Ising model on the breathing kagome lattice, with J₁, J₂, J₃, J₄ and h

The infinite breathing kagome lattice has sites (0,0), (2,0), (0,2), repeated with periods (5,0) and (0,5), with metric R² = x² + xy + y². Each site has a spin σ = ±1, and H = Σ J σᵢσⱼ − Σ h σᵢ, counting each pair once, with couplings labelled by symmetry class.

class | R² | example | pairs per site
1 | 4 | (0,0) to (2,0) | 1
2 | 9 | (−3,0) to (0,0) | 1
3 | 19 | (−3,0) to (0,2) | 2
4 | 25 | (0,0) to (5,0) | 2

Bound the ground-state energy per site, E₀, for (J₁, J₂, J₃, J₄, h) = (3, −1, 1, 1, 1), (10, 5, 5, 9, 3), (4, 1, 1, 1, 12), (6, 2, 2, 1, 6), (5, 5, 1, 1, 4) and (20, 2, 3, 4, 1).

With spatial averages M = ⟨σ⟩ and C = ⟨σᵢσⱼ⟩, the energy per site is E = J₁C₁ + J₂C₂ + 2J₃C₃ + 2J₄C₄ − hM. An inequality that holds in every state of a small cluster can be averaged over all the cluster's symmetry images. That makes it a linear constraint on these moments in any configuration, periodic or not. Below, a, b, c, … are the values on a cluster's sites, in order, and brackets give the classes of their pairs. Each step adds a constraint that the last optimum violates, and minimizes E again. The steps were picked from a wider search, with the final certificate known.

For (3, −1, 1, 1, 1), E = −M + 3C₁ − C₂ + 2C₃ + 2C₄. Term by term, E ≥ −9 at the moments (M, C₁, C₂, C₃, C₄) = (1, −1, 1, −1, −1).
On the pair a (−3,0), b (0,2) [in class 3], L₁ = ⟨(1−a)(1−b)⟩ = 1 − 2M + C₃ ≥ 0. It was −2 at the last optimum; now linear programming gives E ≥ −8 at (0, −1, 1, −1, −1).
On the triangle a (0,0), b (5,0), c (0,2) [ac in class 1; bc in 3; ab in 4], ⟨(a+b+c)²⟩ = 3 + 2C₁ + 2C₃ + 2C₄ ≥ 1, as the sum is odd, so L₂ = 1 + C₁ + C₃ + C₄ ≥ 0. It was −2; now E ≥ −5 at (1, −1, 1, 1, −1).
On (−3,0), (0,0), (0,2) [bc in 1; ab in 2; ac in 3], (b+c−a)² ≥ 1 gives L₃ = 1 + C₁ − C₂ − C₃ ≥ 0. It was −2; now E ≥ −4 at (0, −1, 1, −1, 1).
On (5,0), (0,2), (2,5) [all pairs in class 3], (a+b+c)² ≥ 1 gives L₄ = 1 + 3C₃ ≥ 0. It was −2; now E ≥ −11/3 at (1/3, −1, 1/3, −1/3, 1/3).
The certificate is E + 11/3 = (1/2)L₁ + 2L₂ + L₃ + (1/6)L₄, in which no term is negative. From above, a search of periodic cells suggests σ = −1 only where x − y ≡ 0 mod 3 (9-site cell). Per cell 6 of 9, 0 of 9, 12 of 18 and 12 of 18 pairs are antiparallel, and the moments are (1/3, −1/3, 1, −1/3, −1/3), so E₀ = −11/3.
Relative to the ordering energy (a uniformly random configuration’s energy minus this one’s), 11/3, the gap went 145%, 118%, 36%, 9.1%, 0, and dropping one constraint reopens it to 18% (L₁), 73% (L₂), 36% (L₃) or 9.1% (L₄). The simpler choice of σ = −1 only where y ≡ 2 mod 5 (3-site cell) has moments (1/3, −1/3, −1/3, −1/3, 1), so the certificate's nonzero terms are L₂ = 4/3 and L₃ = 4/3, and it lies 2·(4/3) + 4/3 = 4 above the lower bound.

For (10, 5, 5, 9, 3), E = −3M + 10C₁ + 5C₂ + 10C₃ + 18C₄. With L₁ to L₄, E ≥ −26 at (1, −1, −1, 1, −1).
On (0,0), (5,0) [in class 4], L₅ = ⟨(1−a)(1−b)⟩ = 1 − 2M + C₄ ≥ 0. It was −2; now E ≥ −23 at (0, −1, −1, 1, −1).
On (−3,0), (0,0), (2,0) [bc in 1; ab in 2; ac in 4], (a+b+c)² ≥ 1 gives L₆ = 1 + C₁ + C₂ + C₄ ≥ 0. It was −2; now E ≥ −59/3 at (0, 1/3, −1/3, −1/3, −1).
On (0,−3), (−5,0), (0,0) [ac in 2; ab in 3; bc in 4], (a+b+c)² ≥ 1 gives L₇ = 1 + C₂ + C₃ + C₄ ≥ 0. It was −2/3; now E ≥ −18 at (0, 0, 0, 0, −1).
The certificate is E + 18 = (15/2)L₂ + (3/2)L₅ + (5/2)L₆ + (5/2)L₇ + 4(1 + C₄). Take σ = −1 only at (0,0), (2,0), (0,2), (5,2), (2,5), (5,5), with periods (10,0), (0,10) (12-site cell). Per cell 6 of 12, 6 of 12, 12 of 24 and 24 of 24 pairs are antiparallel, which matches the optimum, so E₀ = −18.
Relative to the ordering energy, 18, the gap went 44%, 28%, 9.3%, 0, and dropping one constraint reopens it to 37% (L₂), 8.3% (L₅), 28% (L₆) or 9.3% (L₇). For general couplings the multipliers are (J₁ − J₂ + 2J₃)/2 on L₂, h/2 on L₅, (J₁ + J₂ − 2J₃)/2 on L₆, (J₂ + 2J₃ − J₁)/2 on L₇ and (4J₄ − J₁ − J₂ − 2J₃ − h)/2 on (1 + C₄). Varying J₄ alone, the proof holds for J₄ ≥ 7.

For (4, 1, 1, 1, 12), E = −12M + 4C₁ + C₂ + 2C₃ + 2C₄. With L₁ to L₇, E ≥ −13 at (1, −1, −1, 1, 1).
On (0,0), (2,0) [in class 1], L₈ = ⟨(1−a)(1−b)⟩ = 1 − 2M + C₁ ≥ 0. It was −2; now E ≥ −7 at (1/2, 0, −1, 0, 0).
On (−3,0), (0,0) [in class 2], L₉ = ⟨(1−a)(1−b)⟩ = 1 − 2M + C₂ ≥ 0. It was −1, but (1/3, −1/3, −1/3, −1/3, −1/3) still reaches −7.
On a (−3,0), b (0,0), c (2,0), d (0,2) [bc, bd, cd in 1; ab in 2; ad in 3; ac in 4], ⟨(a+b+c+d−1)²⟩ = 5 − 8M + 6C₁ + 2C₂ + 2C₃ + 2C₄ ≥ 1, so L₁₀ = 2 − 4M + 3C₁ + C₂ + C₃ + C₄ ≥ 0. It was −4/3; now E ≥ −6 at (1/2, 0, 0, 0, 0).
On a (0,−3), b (−3,0), c (0,0), d (2,0), e (0,2) [cd, ce, de in 1; ab, ac, bc in 2; ad, be in 3; ae, bd in 4], ⟨(a+b+c+d+e−2)²⟩ = 9 − 20M + 6C₁ + 6C₂ + 4C₃ + 4C₄ ≥ 1, so L₁₁ = 4 − 10M + 3C₁ + 3C₂ + 2C₃ + 2C₄ ≥ 0. It was −1; now E ≥ −41/7 at (3/7, −1/7, 3/7, −1/7, −1/7).
The certificate is E + 41/7 = (8/7)L₁ + (8/7)L₅ + (13/7)L₈ + (4/7)L₁₀ + (1/7)L₁₁. Take σ = −1 only where 2x − y ≡ 0, 3, 14, 19, 20, 28 mod 35 (21-site cell). Per cell 12 of 21, 6 of 21, 24 of 42 and 24 of 42 pairs are antiparallel, which matches the optimum, so E₀ = −41/7.
Relative to the ordering energy, 41/7, the gap went 122%, 20%, 20%, 2.4%, 0, and dropping one constraint reopens it to 4.3% (L₁), 20% (L₅), 13% (L₈), 4.3% (L₁₀) or 2.4% (L₁₁). For general couplings the multipliers are (24J₃ + h − 2J₁ − 8J₂ − 4J₄)/14 on L₁, (24J₄ + h − 2J₁ − 8J₂ − 4J₃)/14 on L₅, (J₁ − 3J₂ − 12J₃ − 12J₄ + 3h)/7 on L₈, (6J₁ − 4J₂ + 12J₃ + 12J₄ − 3h)/14 on L₁₀ and (6J₂ + h − 2J₁ − 4J₃ − 4J₄)/14 on L₁₁. Varying h alone, the proof holds for 10 ≤ h ≤ 44/3. Below 10 the structure is beaten by σ = −1 only where x − y ≡ 0 mod 3 (9-site cell), with moments (1/3, −1/3, 1, −1/3, −1/3).

For (6, 2, 2, 1, 6), E = −6M + 6C₁ + 2C₂ + 4C₃ + 2C₄. With L₁ to L₁₁, E ≥ −16/3 at (−1/3, −1, −1, −1/3, 1).
On (0,0), (2,0), (0,2) [all pairs in class 1], (a+b+c)² ≥ 1 gives L₁₂ = 1 + 3C₁ ≥ 0. It was −2; now E ≥ −14/3 at (0, −1/3, −1, −1/3, 1/3).
On (0,−3), (−3,0), (0,0) [all pairs in class 2], (a+b+c)² ≥ 1 gives L₁₃ = 1 + 3C₂ ≥ 0. It was −2, but (0, −1/3, −1/3, −1/3, −1/3) still reaches −14/3.
On the sites of L₁₁, ⟨(a+b+c+d+e)²⟩ = 5 + 6C₁ + 6C₂ + 4C₃ + 4C₄ ≥ 1, so L₁₄ = 2 + 3C₁ + 3C₂ + 2C₃ + 2C₄ ≥ 0. It was −4/3; now E ≥ −40/9 at (1/9, −1/3, 1/9, −1/3, −1/3).
The certificate is E + 40/9 = (1/6)L₂ + (2/3)L₄ + (3/2)L₁₀ + (5/18)L₁₂ + (1/6)L₁₄. Take σ = −1 only at (−3,−5), (0,−5), (5,−5), (7,−5), (0,0), (7,0), (−5,2), (0,2), (5,2), (−5,5), (7,5), (0,7), with periods (15,0), (0,15) (27-site cell). Per cell 18 of 27, 12 of 27, 36 of 54 and 36 of 54 pairs are antiparallel, which matches the optimum, so E₀ = −40/9.
Relative to the ordering energy, 40/9, the gap went 20%, 5.0%, 5.0%, 0, and dropping one constraint reopens it to 2.0% (L₂), 20% (L₄), 12% (L₁₀), 13% (L₁₂) or 5.0% (L₁₄). As M = 1/9 + (1/12)L₂ − (1/4)L₁₀ + (5/36)L₁₂ + (1/12)L₁₄, any configuration within ε of E₀ has 1/9 − (1/6)ε ≤ M ≤ 1/9 + (1/2)ε.

For (5, 5, 1, 1, 4), E = −4M + 5C₁ + 5C₂ + 2C₃ + 2C₄. With L₁ to L₁₄, E ≥ −4 at (1/6, −1/3, −1/3, −1/3, 1/3).
On the sites of L₁₁, ⟨(a+b+2c+d+e−1)²⟩ = 9 − 12M + 10C₁ + 10C₂ + 4C₃ + 4C₄ ≥ 1, so L₁₅ = 4 − 6M + 5C₁ + 5C₂ + 2C₃ + 2C₄ ≥ 0. It was −1/3; now E ≥ −34/9 at (1/9, −1/3, −1/3, −1/3, 1/3).
The certificate is E + 34/9 = (2/9)L₁₂ + (2/9)L₁₃ + (1/3)L₁₄ + (2/3)L₁₅. Take σ = −1 only where 3x + y ≡ 0, 7, 11, 12 mod 15 (9-site cell). Per cell 6 of 9, 6 of 9, 10 of 18 and 8 of 18 pairs are antiparallel, and the moments are (1/9, −1/3, −1/3, −1/9, 1/9), so E₀ = −34/9.
Relative to the ordering energy, 34/9, the gap went 5.9%, 0, and dropping one constraint reopens it to 12% (L₁₂), 12% (L₁₃), 12% (L₁₄) or 5.9% (L₁₅). The simpler choice of σ = −1 only where y ≡ 2 mod 5 (3-site cell) has moments (1/3, −1/3, −1/3, −1/3, 1), so the certificate's nonzero term is L₁₄ = 4/3, and it lies (1/3)·(4/3) = 4/9 above the lower bound.

For (20, 2, 3, 4, 1), E = −M + 20C₁ + 2C₂ + 6C₃ + 8C₄. With L₁ to L₁₅, E ≥ −109/9 at (1/9, −1/3, 1/9, 1/9, −7/9).
On a (−5,−5), b (0,−5), c (2,−5), d (7,−5), e (0,−3), f (−5,0), g (−3,0), k (0,0), l (2,0), m (−5,2), o (0,2), p (−5,7), add these lines, whose means follow the arrows:
  3(bc + be + ce + fg + fm + gm + kl + ko + lo) → 27C₁
  3(eg + ek + gk) → 9C₂
  2(bg + ck + ef + el + go + km) → 12C₃
  3(bk + cg + em + eo + fk + gl) → 18C₄
  bl + bm + cf + co + fo + lm − (ae + ag + de + dk + gp + kp) → 0, in a further class 5, with R² = 39
  2(bo + cm + fl) − (ac + am + bd + do + fp + lp) → 0, in a further class 6′, with R² = 49
Over 2¹² states the least sum is −18, so L₁₆ = 6 + 9C₁ + 3C₂ + 4C₃ + 6C₄ ≥ 0. It was −8/9; now E ≥ −173/15 at (1/15, −1/3, 7/15, 1/5, −13/15).
On the sites of L₇, (b+c−a)² ≥ 1 gives L₁₇ = 1 − C₂ − C₃ + C₄ ≥ 0. It was −8/15; now E ≥ −23/2 at (1/6, −1/3, 1/3, 0, −2/3).
The certificate is E + 23/2 = (53/16)L₂ + (1/4)L₁₀ + (13/4)L₁₂ + (11/16)L₁₆ + (5/16)L₁₇. Take σ = −1 only at (0,0), (2,0), (5,2), (2,5), (5,5), with periods (10,0), (0,10) (12-site cell). Per cell 8 of 12, 4 of 12, 12 of 24 and 20 of 24 pairs are antiparallel, which matches the optimum, so E₀ = −23/2.
Relative to the ordering energy, 23/2, the gap went 5.3%, 0.29%, 0, and dropping one constraint reopens it to 8.5% (L₂), 46% (L₁₂), 5.3% (L₁₆) or 0.29% (L₁₇). Dropping just L₁₀ costs nothing. As C₂ = 1/3 − (5/4)L₂ − (1/3)L₁₂ + (1/4)L₁₆ − (1/4)L₁₇, any configuration within ε of E₀ has 1/3 − (4/5)ε ≤ C₂ ≤ 1/3 + (4/11)ε.

The searches whose results were kept took 0.6 s.